Bounds on BLiH⁷⁺ (line with spacings R and 3R/2, R = 0.8 bohr) carried over from other molecules

Two electrons move in the continuum around fixed nuclei: B, Li and H lie on a line in that order, with spacings R and 3R/2, where R = 0.8. In atomic units Ĥ = h₁ + h₂ + 1/r₁₂, with h = −∇²/2 − 5/r_B − 3/r_Li − 1/r_H. Energies omit the nuclear repulsion, 15/0.8 + 3/1.2 + 5/2 = 23.75. The point group is C∞v, of whose rotations about the z axis only multiples of 45° are used to sort the states. How well do certified results for other charges and sizes bound the energy E of its lowest singlet and triplet, with no new integral?

Bounds are rounded outwards (lower ones down, upper ones up), with L/κ and its weighted sum rounded down. Percentages come from the printed numbers.

Let another molecule have the certified lower bound L, and fit on some of these centres when enlarged κ times. Scaling gives κT − ΣZ/r + 1/r₁₂ ≥ L/κ with its charges Z, where T is the kinetic energy. From a library of solved molecules of comparable charge and size, a linear program picks some, with weights w that use no more repulsion than Ĥ has (Σw ≤ 1), and leave a share t = 1 − Σwκ ≥ 0 of T. If charges totalling z are still missing, they and tT are bounded like a hydrogenic atom, which costs z²/t for singlets and 5z²/(8t) for triplets. Then E is at least Σ wL/κ less that cost. Each row names a molecule, its charges and the centres that it is put on, and κ is the first two centres' distance here over that in the molecule (rounded up if irrational).

singlets of diatomics | L | κ | Z at B | Z at Li | Z at H | L/κ | w
LiHe³⁺ (3, 2) on B, Li | −10.109 | 0.8/1.5 = 8/15 | 3 | 2 | 0 | −18.955 | 1/9
BeLi⁵⁺ (4, 3) on B, H | −16.063 | 2/2.5 = 0.8 | 4 | 0 | 3 | −20.079 | 1/3
Be₂⁶⁺ (4, 4) on B, Li | −23.854 | 0.8/1 = 0.8 | 4 | 4 | 0 | −29.818 | 0.25
CB⁹⁺ (6, 5) on B, Li | −51.191 | 0.8/0.6 = 4/3 | 6 | 5 | 0 | −38.394 | 1/18
OC¹²⁺ (8, 6) on B, Li | −84.816 | 0.8/0.5 = 1.6 | 8 | 6 | 0 | −53.010 | 0.25
weighted sum |  | 1 | 5 | 3 | 1 | −31.6392 | 1

No charge is missing, so E ≥ −31.6392.

singlets of up to three centres | L | κ | Z at B | Z at Li | Z at H | L/κ | w
BeHe₂⁶⁺ (4, 2, 2) on B, Li, H | −19.462 | 0.8/1 = 0.8 | 4 | 2 | 2 | −24.328 | 0.5
BLi⁶⁺ (5, 3) on B, Li | −29.883 | 0.8/0.8 = 1 | 5 | 3 | 0 | −29.883 | 1/3
OC¹²⁺ (8, 6) on B, Li | −84.816 | 0.8/0.5 = 1.6 | 8 | 6 | 0 | −53.010 | 1/6
weighted sum |  | 1 | 5 | 3 | 1 | −30.9600 | 1

No charge is missing, so E ≥ −30.9600. From above, the library's best singlet trial function for this shape, that of BeHe₂⁶⁺ (4, 2, 2) on B, Li, H, with κ = 0.8, has T ≤ 13.187, 1/r₁₂ ≤ 2.101 and Σ1/r ≥ 7.139 at B, 2.259 at Li and 0.835 at H, so E ≤ 13.187/0.8² + (2.101 − 5·7.139 − 3·2.259 − 0.835)/0.8 ≤ −30.902.

triplets of diatomics | L | κ | Z at B | Z at Li | Z at H | L/κ | w
Li₂⁴⁺ (3, 3) on B, Li | −12.860 | 0.8/1.25 = 0.64 | 3 | 3 | 0 | −20.094 | 15/56
BLi⁶⁺ (5, 3) on B, H | −19.815 | 2/2.5 = 0.8 | 5 | 0 | 3 | −24.769 | 1/3
CB⁹⁺ (6, 5) on B, Li | −46.157 | 0.8/0.6 = 4/3 | 6 | 5 | 0 | −34.618 | 2/7
N₂¹²⁺ (7, 7) on B, Li | −73.831 | 0.8/0.5 = 1.6 | 7 | 7 | 0 | −46.145 | 5/56
OC¹²⁺ (8, 6) on B, Li | −74.797 | 0.8/0.5 = 1.6 | 8 | 6 | 0 | −46.749 | 1/42
weighted sum |  | 1 | 5 | 3 | 1 | −28.7627 | 1

No charge is missing, so E ≥ −28.7627.

triplets of up to three centres | L | κ | Z at B | Z at Li | Z at H | L/κ | w
LiHeH⁴⁺ (3, 2, 1) on B, Li, H | −10.281 | 0.8/1.25 = 0.64 | 3 | 2 | 1 | −16.065 | 5/24
BeHe₂⁶⁺ (4, 2, 2) on B, Li, H | −16.608 | 0.8/1 = 0.8 | 4 | 2 | 2 | −20.760 | 1/3
BeLiH⁶⁺ (4, 3, 1) on B, Li, H | −19.258 | 0.8/1 = 0.8 | 4 | 3 | 1 | −24.073 | 0.125
NBe⁹⁺ (7, 4) on B, Li | −48.038 | 0.8/0.6 = 4/3 | 7 | 4 | 0 | −36.029 | 0.125
OB¹¹⁺ (8, 5) on B, Li | −66.849 | 0.8/0.5 = 1.6 | 8 | 5 | 0 | −41.781 | 5/24
weighted sum |  | 1 | 5 | 3 | 1 | −26.4840 | 1

No charge is missing, so E ≥ −26.4840. From above, the library's best triplet trial function for this shape, that of LiHeH⁴⁺ (3, 2, 1) on B, Li, H, with κ = 0.64, has T ≤ 7.371, 1/r₁₂ ≤ 0.745 and Σ1/r ≥ 3.860 at B, 2.974 at Li and 0.864 at H, so E ≤ 7.371/0.64² + (0.745 − 5·3.860 − 3·2.974 − 0.864)/0.64 ≤ −26.287.

Solving this system directly shows the losses. In brackets is each bound's distance from the direct upper bound, relative to the ionization energy (the ion's ground energy, from a separate trial function, less this level's upper bound: −16.889 + 30.929 = 14.040 for ¹Σ⁺, −16.889 + 26.381 = 9.492 for ³Σ⁺):

spin | direct enclosure | direct, without electron repulsion | carried lower bounds | carried upper bound
singlet | [−30.9296570, −30.9296298] | −33.792 (20%) | −31.6392 (5.1%), −30.9600 (0.22%) | −30.902 (0.20%)
triplet | [−26.3811444, −26.3810686] | −27.621 (13%) | −28.7627 (25%), −26.4840 (1.1%) | −26.287 (0.99%)

The carried bounds alone put the triplet at least 4.4180 above the singlet.